A lower bound from an effective Hamiltonian: one N–H σ bond of piperidine with its N–H13 bond stretched to 1.40 Å

Piperidine (C₅H₁₁N, SMILES C1CCNCC1, with its heavy atoms numbered from the left), with its N–H13 bond stretched from 1.02 to 1.40 Å. We keep 2 electrons in 4 localized RHF/6-31G orbitals, and freeze the other 46. Filled in the mean field: 1 = σ(N–H13). Empty: 2 = σ*(N–H13), 3 = outer σ(N–H13), 4 = outer σ′(N–H13). Outer orbitals lie beyond the valence shells.
H = Σ h_pq E_pq + ½ Σ (pq|rs) (E_pq E_rs − δ_qr E_ps), where E_pq = a†_p↑ a_q↑ + a†_p↓ a_q↓. It is defined by these rounded integrals, in millihartree, with h_pq = h_qp and (pq|rs) = (qp|rs) = (rs|pq). Any others are small, and are set to zero.
h11 = −1147, h22 = −658, h33 = 55, h44 = 411, h12 = −29, h13 = −68, h14 = 78, h23 = −87, h24 = 3, h34 = 22
(11|11) = 589, (11|22) = 575, (11|33) = 435, (11|44) = 499, (22|22) = 603, (22|33) = 451, (22|44) = 505, (33|33) = 462, (33|44) = 367, (44|44) = 471
(12|12) = 179, (13|13) = 57, (14|14) = 62, (23|23) = 80, (24|24) = 107, (34|34) = 49
(11|12) = 29, (11|13) = 68, (11|14) = −78, (11|23) = −117, (11|24) = −36, (11|34) = −24, (22|12) = 22, (22|13) = 60, (22|14) = −109, (22|23) = −125, (22|24) = −34, (22|34) = −29, (33|12) = −99, (33|13) = 61, (33|14) = −57, (33|23) = −75, (33|24) = 54, (33|34) = −68, (44|12) = 54, (44|13) = 42, (44|14) = −66, (44|23) = −95, (44|24) = −49, (44|34) = −5
(12|13) = −47, (12|14) = −16, (12|23) = 10, (12|24) = −124, (12|34) = 77, (13|14) = −12, (13|23) = −54, (13|24) = 42, (13|34) = −37, (14|23) = 46, (14|24) = 21, (14|34) = 7, (23|24) = −8, (23|34) = 31, (24|34) = −57

The aim is a lower bound on the lowest singlet level from a small matrix. The search is for the few configurations that have to be treated exactly. The exact low levels and their states were computed first, by diagonalization. No proof relies on them, but they were used to pose the problem, and help to choose where to start, which bounds to try or keep and when to stop. A ket such as |ud00⟩ is the normalized, spin-adapted configuration with those occupations n1, n2, …, where u and d are single electrons that raise and lower the running spin by ½ (Condon–Shortley phases, creators in orbital order). Numbers are shown rounded, so 0.00 need not be exactly zero, and bounds are rounded outwards. Any number whose inputs aren't all shown comes from unrounded values, and a list of the lowest or largest may stop within a tie.

Setting up
E₁ ≤ E₂ ≤ … are the levels of H on the 10 singlet configurations of 2 electrons.
Measure energies from ⟨2000|H|2000⟩ = 2h11 + (11|11) = −2·1147 + 589 = −1705. The mean field of |2000⟩, F_pq = h_pq + Σ_r n_r [(pq|rr) − ½(pr|rq)], has F11 = −558, F22 = 313, F33 = 868, F44 = 1347, F23 = −274, F24 = −53 and F34 = −14.
The lowest diagonal energies:
  |2000⟩ at 0
  ⟨ud00|H|ud00⟩ = F22 − F11 − (11|22) + 2(12|12) = 313 + 558 − 575 + 2·179 = 654 (σ → σ*)
  ⟨0200|H|0200⟩ = 2F22 − 2F11 + (11|11) + (22|22) − 4(11|22) + 2(12|12) = 2·313 + 2·558 + 589 + 603 − 4·575 + 2·179 = 992 (σ² → σ*²)
  ⟨u0d0|H|u0d0⟩ = F33 − F11 − (11|33) + 2(13|13) = 868 + 558 − 435 + 2·57 = 1105 (σ → outer σ(N–H13))

Round 1
Gershgorin's theorem, with positive weights w, comes from a square (w_g c_f ± w_f c_g)² in the amplitudes of each two coupled configurations. Outside a chosen model space, it puts H above the diagonal matrix G_f = H_ff − R_f/w_f, with R_f = Σ |H_fg| w_g over the others outside. If the model space has m configurations, then by min-max level m + 1 is at least the lowest row G_f.
Take |2000⟩ as the model space. To reach a target t, start at w = 1 and keep raising each weight to the first whole number above R_f/(H_ff − t).
Take the target t = 420, the best for the fold below of ten that were tried, each raised by bisection as far as limited weights allow. Two rows fall short, needing 661/234 = 2.8 for |ud00⟩ and 741/572 = 1.3 for |0200⟩. The weights settle at 8 for |ud00⟩; 4 for |u0d0⟩; 3 for |0200⟩; 2 for |u00d⟩, |0ud0⟩ and |0u0d⟩; 1 elsewhere. For example:
  |ud00⟩: 654 − (251·4 to |u0d0⟩ + 155·2 to |0u0d⟩ + 326 to 6 others)/8 = 449
Solving numerically puts the best energy e for the fold below near −68. For comparison, first take e = 0.
Let i and j run over a model space, and on the span of the other configurations let H be at least a diagonal matrix with entries b_f > e. Completing the square in their amplitudes folds them into the effective Hamiltonian M_ij = H_ij − Σ_f H_if H_fj/(b_f − e) (Löwdin's partitioning). As H − e has no more negative eigenvalues than M − e, and M falls as e rises, level k is at least the lesser of e and M's k-th eigenvalue.
Fold into |2000⟩, with b_f = G_f and e = 0. The largest terms:
  |0200⟩: coupling 179; H_ff = 992, b_f − e = 535
  |0ud0⟩: coupling −66; H_ff = 1633, b_f − e = 478
  |0020⟩: coupling 57; H_ff = 2277, b_f − e = 622
  |0002⟩: coupling 62; H_ff = 2998, b_f − e = 2002
Then:
  M11 = 0 − 179²/535 − 66²/478 − 57²/622 − … = −77.2
So E₁ ≥ −77.2. As e falls from 0, M rises at the rate Σ H_1f²/(b_f − e)² = 0.14 at first, so the two meet below −77/1.14 = −67, rounded up.
Fold into |2000⟩, with b_f = G_f and e = −68. The largest terms:
  |0200⟩: coupling 179; H_ff = 992, b_f − e = 603
  |0ud0⟩: coupling −66; H_ff = 1633, b_f − e = 546
  |0020⟩: coupling 57; H_ff = 2277, b_f − e = 690
  |0002⟩: coupling 62; H_ff = 2998, b_f − e = 2070
Then:
  M11 = 0 − 179²/603 − 66²/546 − 57²/690 − … = −68.62
So E₁ ≥ −68.7.
A configuration with the coupling v to M's eigenvector costs the bound v²/(b_f − e), against a second-order estimate of v²/(H_ff − e). Moving it into the model space should save about the difference, but moving in a low configuration may instead raise every b_f.
Candidates:
  |ud00⟩: H_ff = 654, v = 0, cost 0, estimate 0
  |u0d0⟩: H_ff = 1105, v = 0, cost 0, estimate 0
  |0200⟩: H_ff = 992, v = 179, cost 53, estimate 30
  |0ud0⟩: H_ff = 1633, v = −66, cost 8.1, estimate 2.6
Moving in each one, with a new scan of the targets for each, but keeping equal weights where they do nearly as well:
  |ud00⟩, with t = 690: E₁ ≥ −52.68
  |u0d0⟩, with t = 0.4 H_ff + 240: E₁ ≥ −56.97
  |0200⟩, with equal weights: E₁ ≥ −34.28
  |0ud0⟩, with t = 450: E₁ ≥ −48.41

Round 2
Take |2000⟩ and |0200⟩ as the model space. Equal weights give:
  |ud00⟩: 654 − (251 to |u0d0⟩ + 155 to |0u0d⟩ + 88 to |00ud⟩ + 157.1 to 4 others) = 2.9
  |u0d0⟩: 1105 − (251 to |ud00⟩ + 182 to |0ud0⟩ + 123 to |0u0d⟩ + 50 to 4 others) = 499
The other six rows are at least 917. So E₃ ≥ 2.
Fold into |2000⟩ and |0200⟩, with b_f = G_f and e = −34.28. The largest terms:
  |ud00⟩: couplings 0, −9.9; H_ff = 654, b_f − e = 37
  |u00d⟩: couplings 0, −175; H_ff = 1530, b_f − e = 1248
  |0ud0⟩: couplings −66, −300; H_ff = 1633, b_f − e = 952
  |0020⟩: couplings 57, 80; H_ff = 2277, b_f − e = 1786
  |0002⟩: couplings 62, 107; H_ff = 2998, b_f − e = 2757
Then:
  M11 = 0 − 66²/952 − 57²/1786 − 62²/2757 − … = −8.36
  M22 = 992 − 300²/952 − 175²/1248 − 107²/2757 − … = 860.73
  M12 = 179 − 66·300/952 − 57·80/1786 − 62·107/2757 + … = 152.31
M's lower triangle:
  |2000⟩: −8.356
  |0200⟩: 152.306, 860.73
Its eigenvalues are −34.27 and 886.65. So E₁ ≥ −34.28.
The eigenvector for E₁ is (0.99, −0.17). Candidates:
  |ud00⟩: H_ff = 654, v = 1.7, cost 0.074, estimate 0.004
  |u0d0⟩: H_ff = 1105, v = −2.4, cost 0.011, estimate 0.005
  |u00d⟩: H_ff = 1530, v = 29.4, cost 0.69, estimate 0.55
  |0020⟩: H_ff = 2277, v = 42.8, cost 1.0, estimate 0.79
Moving in each one, with a new scan of the targets for each, but keeping equal weights where they do nearly as well:
  |ud00⟩, with equal weights: E₁ ≥ −34.12
  |u0d0⟩, with equal weights: E₁ ≥ −34.14
  |u00d⟩, with equal weights: E₁ ≥ −34.21
  |0020⟩, with equal weights: E₁ ≥ −33.89

Round 3
Take |2000⟩, |0200⟩ and |0020⟩ as the model space. Equal weights give:
  |ud00⟩: 654 − (251 to |u0d0⟩ + 155 to |0u0d⟩ + 88 to |00ud⟩ + 81 to 3 others) = 79
  |u0d0⟩: 1105 − (251 to |ud00⟩ + 182 to |0ud0⟩ + 123 to |0u0d⟩ + 40 to 3 others) = 509
The other five rows are at least 1146. So E₄ ≥ 79.
Fold into |2000⟩, |0200⟩ and |0020⟩, with b_f = G_f and e = −33.89. The largest terms:
  |ud00⟩: couplings 0, −9.9, −76; H_ff = 654, b_f − e = 113
  |u00d⟩: couplings 0, −175, −52; H_ff = 1530, b_f − e = 1300
  |0ud0⟩: couplings −66, −300, −229; H_ff = 1633, b_f − e = 1180
  |0u0d⟩: couplings −23, −44, 44; H_ff = 2070, b_f − e = 1461
  |0002⟩: couplings 62, 107, 49; H_ff = 2998, b_f − e = 2806
Then:
  M11 = 0 − 66²/1180 − 62²/2806 − 23²/1461 − … = −5.60
  M22 = 992 − 300²/1180 − 175²/1300 − 107²/2806 − … = 885.49
  M33 = 2277 − 76²/113 − 229²/1180 − 52²/1300 − … = 2174.58
  M23 = 80 − 300·229/1180 − 175·52/1300 − 9.9·76/113 + … = 7.43
  M12 = 179 − 66·300/1180 − 62·107/2806 − 23·44/1461 + … = 158.98
M's lower triangle:
  |2000⟩: −5.598
  |0200⟩: 158.983, 885.495
  |0020⟩: 43.18, 7.43, 2174.58
Its eigenvalues are −33.885, 912.84 and 2175.52. So E₁ ≥ −33.89.

A trial state for E₁
Let ψ be the normalized lowest state in a trial space of selected configurations, with the mean μ (an upper bound), the residual r = (H − μ)ψ and the variance σ² = |r|². Select |2000⟩, |0200⟩ and |0020⟩. Then μ = −32.09 and σ² = 3260. Here ψ = 0.99|2000⟩ − 0.17|0200⟩ − 0.02|0020⟩.
The largest |r| are 42 on |0002⟩, 31 on |u00d⟩ and 16 on |0u0d⟩. Add all above 10, which takes the trial space from three to eight configurations. Then μ = −33.55 and σ² = 14.2.

Result
So E₁ lies in [−33.89, −33.5], a window of 0.39. Diagonalization gives E₁ = −33.5659 and E₂ = 521 (computed).

A second case: 6 electrons in 5 orbitals of piperidine

Piperidine (C₅H₁₁N, SMILES C1CCNCC1, with its heavy atoms numbered from the left). Bond lengths in Å: C1–C6 1.53; C1–H7 1.09. We keep 6 electrons in 5 delocalized RHF/6-31G orbitals, named by their main parts, and freeze the other 42. Filled in the mean field: 1 = σ(C1–C6) + σ(C1–H7), 2 = σ(C1–C6) − σ(C1–H7), 3 = sp(N). Empty: 4 = σ*(C1–C6), 5 = σ*(C1–H7).
Now H has these integrals:
h11 = −2642, h22 = −2326, h33 = −1839, h44 = −1633, h55 = −1566, h12 = −17, h13 = −9, h14 = −179, h15 = −132, h23 = −13, h24 = −34, h25 = 117, h34 = −3, h45 = −27
(11|11) = 603, (11|22) = 519, (11|33) = 175, (11|44) = 557, (11|55) = 509, (22|22) = 524, (22|33) = 166, (22|44) = 481, (22|55) = 533, (33|33) = 714, (33|44) = 181, (33|55) = 156, (44|44) = 615, (44|55) = 430, (55|55) = 629
(12|12) = 134, (14|14) = 104, (15|15) = 62, (24|24) = 71, (25|25) = 113, (45|45) = 28
(11|12) = 19, (11|13) = 5, (11|14) = 65, (11|15) = 53, (11|23) = 11, (11|24) = −3, (11|25) = −31, (11|34) = 3, (11|45) = 19, (22|12) = −28, (22|13) = 3, (22|14) = 40, (22|15) = 14, (22|23) = 11, (22|24) = 28, (22|25) = −23, (22|34) = 4, (33|12) = 13, (33|14) = −4, (33|15) = 5, (33|23) = −15, (33|24) = −9, (33|25) = −5, (33|34) = −8, (33|35) = −5, (44|12) = 96, (44|13) = 7, (44|14) = 25, (44|15) = 64, (44|23) = 9, (44|24) = −28, (44|25) = −69, (44|34) = 3, (44|45) = −16, (55|12) = −106, (55|14) = 80, (55|23) = 11, (55|24) = 67, (55|34) = 5, (55|35) = 3, (55|45) = 25
(12|13) = 4, (12|14) = −31, (12|15) = 23, (12|24) = −41, (12|25) = −41, (12|45) = −32, (14|15) = 28, (14|24) = 62, (14|25) = −37, (14|34) = 3, (14|45) = 16, (15|24) = −9, (15|25) = −64, (24|25) = −18, (24|45) = −3, (25|35) = 3, (25|45) = 29

The aim is a lower bound on the lowest singlet level from a small matrix. The search is for the few configurations that have to be treated exactly. Again the exact levels and states were used to pose the problem, and help to choose where to start, which bounds to try or keep and when to stop.

Setting up
E₁ ≤ E₂ ≤ … are the levels of H on the 50 singlet configurations of 6 electrons.
Measure energies from ⟨22200|H|22200⟩ = 2h11 + 2h22 + 2h33 + (11|11) + (22|22) + (33|33) + 4(11|22) + 4(11|33) + 4(22|33) − 2(12|12) = −2·2642 − 2·2326 − 2·1839 + 603 + 524 + 714 + 4·519 + 4·175 + 4·166 − 2·134 = −8601. The mean field of |22200⟩ has F11 = −785, F22 = −566, F33 = −443, F44 = 630 and F55 = 655, with the rest at most 5 in size.
The lowest diagonal energies:
  |22200⟩ at 0
  ⟨2u2d0|H|2u2d0⟩ = F44 − F22 − (22|44) + 2(24|24) = 630 + 566 − 481 + 2·71 = 857
  ⟨22ud0|H|22ud0⟩ = F44 − F33 − (33|44) = 630 + 443 − 181 = 892 (sp(N) → σ*(C1–C6))
  |2u20d⟩ at 914, |22u0d⟩ at 942

Round 1
Take |22200⟩ as the model space.
Take the target t = 0.8 H_ff − 400, the best for the fold below of ten that were tried, each raised by bisection as far as limited weights allow. 23 rows fall short, the worst needing 720/578 = 1.2 for |22ud0⟩, 730/588 = 1.2 for |22u0d⟩ and 958/770 = 1.2 for |2ud02⟩. The weights settle at 26 for |202ud⟩ and |ud2ud⟩; 25 for |20220⟩, |uu2dd⟩ and |ud220⟩; 4 to 24 for 44 more. For example:
  |202ud⟩: 1555 − (154·25 to |uu2dd⟩ + 134·22 to |022ud⟩ + 11588 to 18 others)/26 = 848
Solving numerically puts the best energy e for the fold below near −47. For comparison, first take e = 0.
Fold into |22200⟩, with b_f = 0.8 H_ff − 400 and e = 0. The largest terms:
  |20202⟩: coupling 113; H_ff = 1689, b_f − e = 951
  |ud220⟩: coupling −88; H_ff = 1978, b_f − e = 1182
  |ud202⟩: coupling 91; H_ff = 2034, b_f − e = 1227
  |02220⟩: coupling 104; H_ff = 2028, b_f − e = 1222
Then:
  M11 = 0 − 113²/951 − 104²/1222 − 91²/1227 − … = −49.81
So E₁ ≥ −49.9. As e falls from 0, M rises at the rate Σ H_1f²/(b_f − e)² = 0.046 at first, so the two meet below −50/1.05 = −47.
Fold into |22200⟩, with b_f = 0.8 H_ff − 400 and e = −47. The largest terms:
  |20202⟩: coupling 113; H_ff = 1689, b_f − e = 998
  |ud220⟩: coupling −88; H_ff = 1978, b_f − e = 1229
  |ud202⟩: coupling 91; H_ff = 2034, b_f − e = 1274
  |02220⟩: coupling 104; H_ff = 2028, b_f − e = 1269
Then:
  M11 = 0 − 113²/998 − 104²/1269 − 91²/1274 − … = −47.74
So E₁ ≥ −47.8.
Candidates:
  |2u2d0⟩: H_ff = 857, v = 1.4, cost 0.006, estimate 0.002
  |2u20d⟩: H_ff = 914, v = −1.4, cost 0.005, estimate 0.002
  |20202⟩: H_ff = 1689, v = 113, cost 13, estimate 7.4
  |02220⟩: H_ff = 2028, v = 104, cost 8.5, estimate 5.2
Moving in each one, with a new scan of the targets for each, but keeping equal weights where they do nearly as well:
  |2u2d0⟩, with equal weights: E₁ ≥ −49.0
  |2u20d⟩, with t = 0.7 H_ff − 190: E₁ ≥ −46.8
  |20202⟩, with equal weights: E₁ ≥ −43.6
  |02220⟩, with equal weights: E₁ ≥ −45.4

Round 2
Take |22200⟩ and |20202⟩ as the model space. Equal weights give:
  |2u2d0⟩: 857 − (78 to |20220⟩ + 76 to |ud2ud⟩ + 64 to |u02d2⟩ + 361 to 16 others) = 278
  |22ud0⟩: 892 − (113 to |20ud2⟩ + 91 to |udud2⟩ + 76 to |2uudd⟩ + 440 to 16 others) = 172
  |22u0d⟩: 942 − (104 to |02u2d⟩ + 102 to |u2udd⟩ + 88 to |udu2d⟩ + 436 to 18 others) = 212
The other 45 rows are at least 295. So E₃ ≥ 172.
Fold into |22200⟩ and |20202⟩, with b_f = G_f and e = −43.6. The largest terms:
  |u220d⟩: couplings 0, 58; H_ff = 1055, b_f − e = 569
  |ud220⟩: couplings −88, 0; H_ff = 1978, b_f − e = 1166
  |ud202⟩: couplings 91, −170; H_ff = 2034, b_f − e = 1424
  |02220⟩: couplings 104, 0; H_ff = 2028, b_f − e = 1189
  |02202⟩: couplings 62, 134; H_ff = 2200, b_f − e = 1511
Then:
  M11 = 0 − 104²/1189 − 88²/1166 − 91²/1424 − … = −35.6
  M22 = 1689 − 170²/1424 − 134²/1511 − 58²/569 − … = 1631.2
  M12 = 113 + 91·170/1424 − 62·134/1511 − 48·64/1168 + … = 115.3
M's lower triangle:
  |22200⟩: −35.6
  |20202⟩: 115.3, 1631.2
Its eigenvalues are −43.5 and 1639.1. So E₁ ≥ −43.6.
The eigenvector for E₁ is (1.00, −0.07). Candidates:
  |2u2d0⟩: H_ff = 857, v = −1.4, cost 0.006, estimate 0.002
  |2u20d⟩: H_ff = 914, v = −3.5, cost 0.037, estimate 0.013
  |ud220⟩: H_ff = 1978, v = −87.5, cost 6.6, estimate 3.8
  |ud202⟩: H_ff = 2034, v = 102, cost 7.3, estimate 5.0
  |02220⟩: H_ff = 2028, v = 104, cost 9.1, estimate 5.2
Moving in each pair, with a new scan of the targets for each, but keeping equal weights where they do nearly as well:
  |2u2d0⟩ and |2u20d⟩, with equal weights: E₁ ≥ −42.1
  |2u2d0⟩ and |ud220⟩, with equal weights: E₁ ≥ −40.1
  |2u2d0⟩ and |ud202⟩, with equal weights: E₁ ≥ −40.4
  |2u2d0⟩ and |02220⟩, with equal weights: E₁ ≥ −38.0
  |2u20d⟩ and |ud220⟩, with equal weights: E₁ ≥ −40.5
  |2u20d⟩ and |ud202⟩, with equal weights: E₁ ≥ −41.1
  |2u20d⟩ and |02220⟩, with equal weights: E₁ ≥ −38.1
  |ud220⟩ and |ud202⟩, with equal weights: E₁ ≥ −38.9
  |ud220⟩ and |02220⟩, with equal weights: E₁ ≥ −36.3
  |ud202⟩ and |02220⟩, with equal weights: E₁ ≥ −36.5

Round 3
Take |22200⟩, |20202⟩, |ud220⟩ and |02220⟩ as the model space. Equal weights give:
  |2u2d0⟩: 857 − (78 to |20220⟩ + 76 to |ud2ud⟩ + 64 to |u02d2⟩ + 292 to 14 others) = 347
  |22ud0⟩: 892 − (113 to |20ud2⟩ + 91 to |udud2⟩ + 76 to |2uudd⟩ + 440 to 16 others) = 172
  |22u0d⟩: 942 − (104 to |02u2d⟩ + 102 to |u2udd⟩ + 88 to |udu2d⟩ + 436 to 18 others) = 212
The other 43 rows are at least 311. So E₅ ≥ 172.
Fold into |22200⟩, |20202⟩, |ud220⟩ and |02220⟩, with b_f = G_f and e = −36.3. The largest terms:
  |2u2d0⟩: couplings 1.4, 41, −25, 44; H_ff = 857, b_f − e = 384
  |20220⟩: couplings 71, 28, 223, 134; H_ff = 1749, b_f − e = 1354
  |uu2dd⟩: couplings 48, 64, −56, 64; H_ff = 1868, b_f − e = 1281
  |ud202⟩: couplings 91, −170, 28, 0; H_ff = 2034, b_f − e = 1445
  |02202⟩: couplings 62, 134, 0, 28; H_ff = 2200, b_f − e = 1532
  |00222⟩: couplings 0, 104, −91, 113; H_ff = 3495, b_f − e = 3044
Then:
  M11 = 0 − 91²/1445 − 71²/1354 − 62²/1532 − … = −18.1
  M22 = 1689 − 170²/1445 − 134²/1532 − 58²/588 − … = 1633.6
  M33 = 1978 − 223²/1354 − 91²/3044 − 56²/1281 − … = 1926.4
  M44 = 2028 − 134²/1354 − 58²/496 − 44²/384 − … = 1987.7
  M24 = 0 − 41·44/384 − 104·113/3044 − 64·64/1281 + … = −21.3
M's lower triangle:
  |22200⟩: −18.1
  |20202⟩: 115.9, 1633.6
  |ud220⟩: −96.4, 8.1, 1926.4
  |02220⟩: 95.4, −21.3, 138.2, 1987.7
Its eigenvalues are −36.3, 1640.9, 1826.0 and 2099.0. So E₁ ≥ −36.3.

A trial state for E₁
Select |22200⟩, |20202⟩, |ud220⟩ and |02220⟩. Then μ = −17.39 and σ² = 24800. Here ψ = 1.00|22200⟩ − 0.07|20202⟩ − 0.05|02220⟩ + 0.05|ud220⟩.
The largest |r| are 103 on |ud202⟩, 72 on |20220⟩ and 51 on |02202⟩. Totals above each cut:
  above 100: one configuration, gain 5.1, share 42%
  above 50: three configurations, gain 9.3, share 74%
  above 30: six configurations, gain 12, share 95%
  above 10: eight configurations, gain 13, share 99%
Here the gains are second-order estimates, and the shares are parts of |r|². Add all above 30, which takes the trial space from four to 10 configurations. Then μ = −29.9 and σ² = 1550.

Result
So E₁ lies in [−36.3, −29.9], a window of 6.4. Diagonalization gives E₁ = −30.66 and E₂ = 812 (computed).